A particle in a floor plan of eleven rectangles

· A B · · ·
C D E F G H
I J · K · ·

The columns are 4, 1, 1, 1, 3 and 2 wide, and the rows, from the top, 2, 2 and 2 high. Bound the lowest eigenvalue λ of the continuum −∇² in the lettered region, with ψ = 0 on its walls. Where is the coarse lower bound's slack?

Bounds are rounded outwards (lower ones down, upper ones up). Gaps come from the printed bounds.

Enlarging the region lowers λ, so the enclosing 12×6 box gives λ ≥ π²(1/144 + 1/36) ≥ 0.3426. Rounding it into a disc of the same area 40 also lowers it (Faber–Krahn), so λ ≥ 2.4048²π/40 ≥ 0.4542. Along a wall-to-wall chord of length ℓ, the kinetic energy is at least π²/ℓ² per unit probability. Summed over the axis-parallel chords through a point, 1/ℓ² is 1/144 + 1/36 = 5/144 in D; 1/36 + 1/25 = 61/900 in J; 1/144 + 1/16 = 5/72 in C, E and F; 1/25 + 1/16 = 41/400 in I; 1/144 + 1/4 = 37/144 in G and H; 1/36 + 1/4 = 5/18 in A; and no less in B and K. So λ ≥ 5π²/144 ≥ 0.3426.

The inscribed 5×4 rectangle CDIJ gives λ ≤ 41π²/400 ≤ 1.012. A better trial state mixes the normalized ground states of three rectangles, each extended by zero: u₁ on CDIJ (5×4, level 1.012), u₂ on CDEFGH (12×2, level 2.536) and u₃ on ABDE (2×4, level 3.085). Where they overlap, (∫uᵢuⱼ, ∫∇uᵢ·∇uⱼ) is (0.288, 0.198) for u₁u₂; (0.0286, −0.132) for u₁u₃; (0.299, 0.206) for u₂u₃. These are rounded to the safe side, and ψ = 20u₁ + u₂ + 2u₃ has ∫ψ² ≥ 420.004 and ∫|∇ψ|² ≤ 417.86, so λ ≤ 0.9949.

Hersch's method gives each shared edge its own number p, and adds p∫ψ² over that edge to the energy on one side and −p∫ψ² on the other, which changes nothing in total. Each rectangle then separates into intervals with these Robin coefficients at their ends (∞ at walls), and λ is at least the lowest rectangle's level. The table gives each interval's two coefficients and its ground state, with rounded constants and coordinates measured within the rectangle, and adds up the exact levels, each rounded down.

rectangle | x ends: ground state | y ends: ground state | level ≥
A | (∞, 0.17): sin(1.67x) | (−1.38, ∞): sinh(1.37(2−y)) | 2.795 − 1.873 = 0.922
B | (−0.17, ∞): sin(1.45(1−x)) | (−1.12, ∞): sinh(1.09(2−y)) | 2.115 − 1.193 = 0.922
C | (∞, 0.25): sin(0.507x) | (0.05, ∞): sin(0.816(2−y)) | 0.257 + 0.665 = 0.922
D | (−0.25, 0.73): cos(0.506x + 0.46) | (0.55, 1.38): sin(0.815(2−y) + 0.53) | 0.255 + 0.664 = 0.919
E | (−0.73, 0.99): sinh(0.653(1−x) + 0.79) | (∞, 1.12): sin(1.17y) | −0.427 + 1.363 = 0.936
F | (−0.99, 1.24): sinh(0.952(1−x) + 1.0) | (2.99, ∞): sin(1.36(2−y)) | −0.907 + 1.843 = 0.936
G | (−1.24, 1.26): sinh(1.24(3−x) + 2.4) | (∞, ∞): sin(πy/2) | −1.538 + 2.467 = 0.929
H | (−1.26, ∞): sinh(1.24(2−x)) | (∞, ∞): sin(πy/2) | −1.545 + 2.467 = 0.922
I | (∞, 0.64): sin(0.598x) | (∞, −0.05): sin(0.752y) | 0.357 + 0.565 = 0.922
J | (−0.64, ∞): sin(1.00(1−x)) | (∞, −0.55): sinh(0.277y) | 1.005 − 0.077 = 0.928
K | (∞, ∞): sin(πx) | (∞, −2.99): sinh(2.99y) | 9.869 − 8.940 = 0.929

Hence λ ≥ 0.919, set by D. Subdividing tightens this. Each row below uses the optimal p on its grid for the lower bound, and Rayleigh–Ritz with piecewise biquadratic functions for the upper one. Graded parts grow as 1:3:5:… from both ends.

parts per side | numbers p | functions | lower | upper | gap/upper | time
1 | 12 | 25 | 0.923 | 0.980 | 5.8% | 9 ms
2 equal | 68 | 137 | 0.945 | 0.969 | 2.5% | 20 ms
4 equal | 312 | 625 | 0.9562 | 0.9662 | 1.0% | 40 ms
8 equal | 1328 | 2657 | 0.9613 | 0.9655 | 0.44% | 0.1 s
8 graded | 1328 | 2657 | 0.9629 | 0.9652 | 0.24% | 0.3 s
16 graded | 5472 | 10945 | 0.96446 | 0.96506 | 0.062% | 0.6 s

The certificate's 0.919 closes 91% of the gap between Faber–Krahn's 0.4542 and the upper bound 0.96506.

With undivided rectangles, the best p makes all 11 levels equal, and their Lagrange multipliers act as probabilities. On the best trial state the 11 inequalities have a total slack of 0.96506 − 0.923 ≈ 0.042. The shares, uncertified, are:

rectangle | multiplier | trial probability | slack
C | 42.8% | 46.1% | 18.6%
I | 39.5% | 43.0% | 1.2%
D | 10.2% | 6.3% | 60.1%
J | 2.9% | 2.9% | 5.8%
E | 2.9% | 1.2% | 10.7%
A | 0.6% | 0.2% | 2.0%
F | 0.5% | 0.2% | 1.3%
B | 0.5% | 0.1% | 0.2%
the other three together | 0.1% | <0.1% | 0.1%